Bounds from closed walks for the Hubbard model on the stub chain at n = 1

Spin-½ electrons move on an infinite one-dimensional lattice with sites A, B and C in each cell. Each cell's bonds, with the far end's cell offset in brackets, are of two types:
  α (backbone): A–B, B–A(1), with t = 1
  β (stubs): A–C, with t = 0.7
Coordination numbers are 3 for A, 2 for B, and 1 for C.

  H = −Σ_bonds t T_ij + Σ_sites U d_i,

with T_ij = Σ_σ (c†_iσ c_jσ + h.c.), n_i = n_i↑ + n_i↓ and d_i = n_i↑ n_i↓. Here U = 5. There is n = 1 electron per site, and e is the ground-state energy per site. What do closed walks prove about e and ⟨d⟩?

Bounds are rounded outwards (lower ones down, upper ones up). Gaps come from the printed bounds, as does the percentage after “at least”, which is rounded down.

The Langer–Mattis bound. The lattice is bipartite, with A on one side and B and C on the other, so averaging over particle–hole conjugation makes every ⟨n_iσ⟩ = ½. Then b_iσ = (2n_i,−σ − 1)c_iσ has {b, b†} = 1 and ⟨{c, b†}⟩ = 0, so c and b obey Pauli's principle as two orbitals would. Since d = (c†b + b†c)/4 + n_σ/2, H is quadratic in them apart from U/4 per site, and a level ε of the hopping matrix gives the block [[ε, 0.625], [0.625, 0]] for each spin. Filling the negative levels gives
  e ≥ 1.25 − avg √(ε² + 1.5625),
where avg is the mean over that matrix's spectrum. The Fermi sea in a staggered magnetic field ±Δ has ⟨d_i⟩ = ¼ − m_i², m_i being its staggered shift of ⟨n_i↑⟩. With |U|m² ≥ 2Δm − Δ²/|U|,
  e ≤ 1.25 + Δ²/5 − avg √(ε² + Δ²).

At wave number k the levels solve ε³ − (2.49 + 2 cos k)ε = 0. Let w count the walks of j steps to each site, weighted by the product of their t. Then Σw², averaged over the start, is M_2j = avg ε^2j.
  From A, by j:
    1: 1 on B(−1), B; 0.7 on C. Σw² = 2.49.
    2: 2.49 on A; 1 on A(−1), A(1). Σw² = 8.2001.
    3: 3.49 on B(−1), B; 1.743 on C; 1 on B(−2), B(1); 0.7 on C(−1), C(1). Σw² = 30.378249.
    4: 8.2001 on A; 4.98 on A(−1), A(1); 1 on A(−2), A(2). Σw² ≈ 118.84.
    5: 13.1801 on B(−1), B; 5.98 on B(−2), B(1); 5.74007 on C; 3.486 on C(−1), C(1); 1 on B(−3), B(2); 0.7 on C(−2), C(2). Σw² ≈ 479.18.
  From B, by j:
    1: 1 on A, A(1). Σw² = 2.
    2: 2 on B; 1 on B(−1), B(1); 0.7 on C, C(1). Σw² = 6.98.
    3: 3.49 on A, A(1); 1 on A(−1), A(2). Σw² = 26.3602.
    4: 6.98 on B; 4.49 on B(−1), B(1); 2.443 on C, C(1); 1 on B(−2), B(2); 0.7 on C(−1), C(2). Σw² ≈ 103.96.
    5: 13.1801 on A, A(1); 5.98 on A(−1), A(2); 1 on A(−2), A(3). Σw² ≈ 420.95.
    6: 26.3602 on B; 19.1601 on B(−1), B(1); 9.22607 on C, C(1); 6.98 on B(−2), B(2); 4.186 on C(−1), C(2); 1 on B(−3), B(3); 0.7 on C(−2), C(3). Σw² ≈ 1734.8.
  From C, by j:
    1: 0.7 on A. Σw² = 0.49.
    2: 0.7 on B(−1), B; 0.49 on C. Σw² = 1.2201.
    3: 1.743 on A; 0.7 on A(−1), A(1). Σw² = 4.018049.
    4: 2.443 on B(−1), B; 1.2201 on C; 0.7 on B(−2), B(1); 0.49 on C(−1), C(1). Σw² ≈ 14.885.
    5: 5.74007 on A; 3.486 on A(−1), A(1); 0.7 on A(−2), A(2). Σw² ≈ 58.233.
Carried on to j = 6, this gives M_2 = (2.49 + 2 + 0.49)/3 = 1.66, M_4 = (8.2001 + 6.98 + 1.2201)/3 ≈ 5.4667, M_6 = 20.252166, M_8 ≈ 79.228, M_10 ≈ 319.46 and M_12 ≈ 1313.1. Numbers marked ≈ are rounded from exact fractions, which the later steps use.

In x = ε², the square root has negative even derivatives and positive odd ones. So Gauss's quadrature overestimates its mean, and Radau's, with an extra node at x = 0, underestimates it.
  One Gauss node, at M_2: e ≥ 1.25 − √(1.66 + 1.5625) ≥ −0.5452.
  One Radau node, at M_4/M_2 ≈ 3.2932 with weight M_2²/M_4 ≈ 0.50407, and Δ = 2.2: 1.25 + 0.968 − (0.49593) × 2.2 − (0.50407)√(3.2932 + 4.84) gives e ≤ −0.3105.
More nodes are zeros of the orthogonal polynomials P_(j+1) = εP_j − a_j P_(j−1), with a_j = 1.66, 40667/24900, ≈0.82956, ≈1.4501, ≈0.77563, ≈1.6486. An equation with ≈ has rounded coefficients, and the nodes solve the exact one. Each sum is of weight × square root, and its bound is certified from unrounded values.
  Gauss, to M_6: x² − 4.1228x + 1.3771 ≈ 0 at 0.36662 and 3.75616; 0.61842 × 1.38893 + 0.38158 × 2.30622 ≈ 1.73895, so e ≥ −0.4890.
  Radau, to M_8, Δ = 2.2: x² − 5.5728x + 6.1525 ≈ 0 at 1.51690 and 4.05594; 0.38493 × 2.20000 + 0.32874 × 2.52129 + 0.28633 × 2.98261 ≈ 2.52971, so e ≤ −0.3117.
  Gauss, to M_10: x³ − 6.3485x² + 9.3502x − 1.0681 ≈ 0 at 0.12456, 2.05871 and 4.16520; 0.47471 × 1.29887 + 0.27869 × 1.90295 + 0.24660 × 2.39326 ≈ 1.73710, so e ≥ −0.4871.
  Radau, to M_12, Δ = 2.2: x³ − 7.9971x² + 18.538x − 11.211 ≈ 0 at 0.94349, 2.78142 and 4.27220; 0.34826 × 2.20000 + 0.24554 × 2.40489 + 0.20595 × 2.76069 + 0.20025 × 3.01864 ≈ 2.52972, so e ≤ −0.3117.
Walks of 16, 24 or 32 steps give −0.4870 ≤ e ≤ −0.3117, in <0.1 s. By Radau's rule the lower formula is at most −0.4869.

Anderson's bound instead spreads one cell of H − μN over equivalent terms of an operator h on the sites A0 B0 A1 B1 C1 A2, numbered from 1, and takes its lowest level over all particle numbers. Sites are named by position, so B1 is site B of cell 1. The best weights, at μ = 2.5, round to
  h = −0.42(T_12 + T_46)/2 − 1.58(T_23 + T_34)/2 − 0.7 T_35 − 0.16(d_1 + d_6)/2 + 5.16 d_3 + 5(d_2 + d_4)/2 + 5 d_5 + 0.08(n_1 + n_6)/2 − 2.58 n_3 − 2.5(n_2 + n_4)/2 − 2.5 n_5.
With 0, 1, 2, … electrons the lowest levels are about 0.00, −3.58, −6.19, −7.72, −8.67, −8.727, −8.728, −8.727, −8.67, −7.72, −6.19, −3.58, 0.00. The proved minimum gives e ≥ [−8.7281 + 2.5 × 3]/3 ≥ −0.4094.
Below, U varies, and the best bounds' gap is relative to |upper bound|.
U | Langer–Mattis | cluster | upper bound | gap
1.25 | −0.8162 | −0.8208 | −0.7381 | 11%
2.5 | −0.6758 | −0.6413 | −0.5320 | 21%
5 | −0.4870 | −0.4094 | −0.3117 | 31%
10 | −0.2978 | −0.2205 | −0.1631 | 35%
20 | −0.1610 | −0.1125 | −0.0826 | 36%
The cluster is better at U = 2.5, 5, 10 and 20. At large U the two formulas tend to −3.32/|U| and −1.66/|U|.

At U = 5, a matrix-product state of bond dimension 100 improves the upper bound to −0.3805, so at least 39% of the gap between the two 32-step bounds lies on the upper side. Thus −0.4094 ≤ e ≤ −0.3805. The lower bound comes from the cluster, as worked above. Since e is concave in U with slope ⟨d⟩, the chord to U = 10 gives ⟨d⟩ ≥ (−0.2205 + 0.3805)/5 ≥ 0.032, and that to U = 2.5 gives ⟨d⟩ ≤ (−0.3805 + 0.6413)/2.5 ≤ 0.105. Uncertified, the lower formula's slope is 0.058, and the best trial state has 0.060.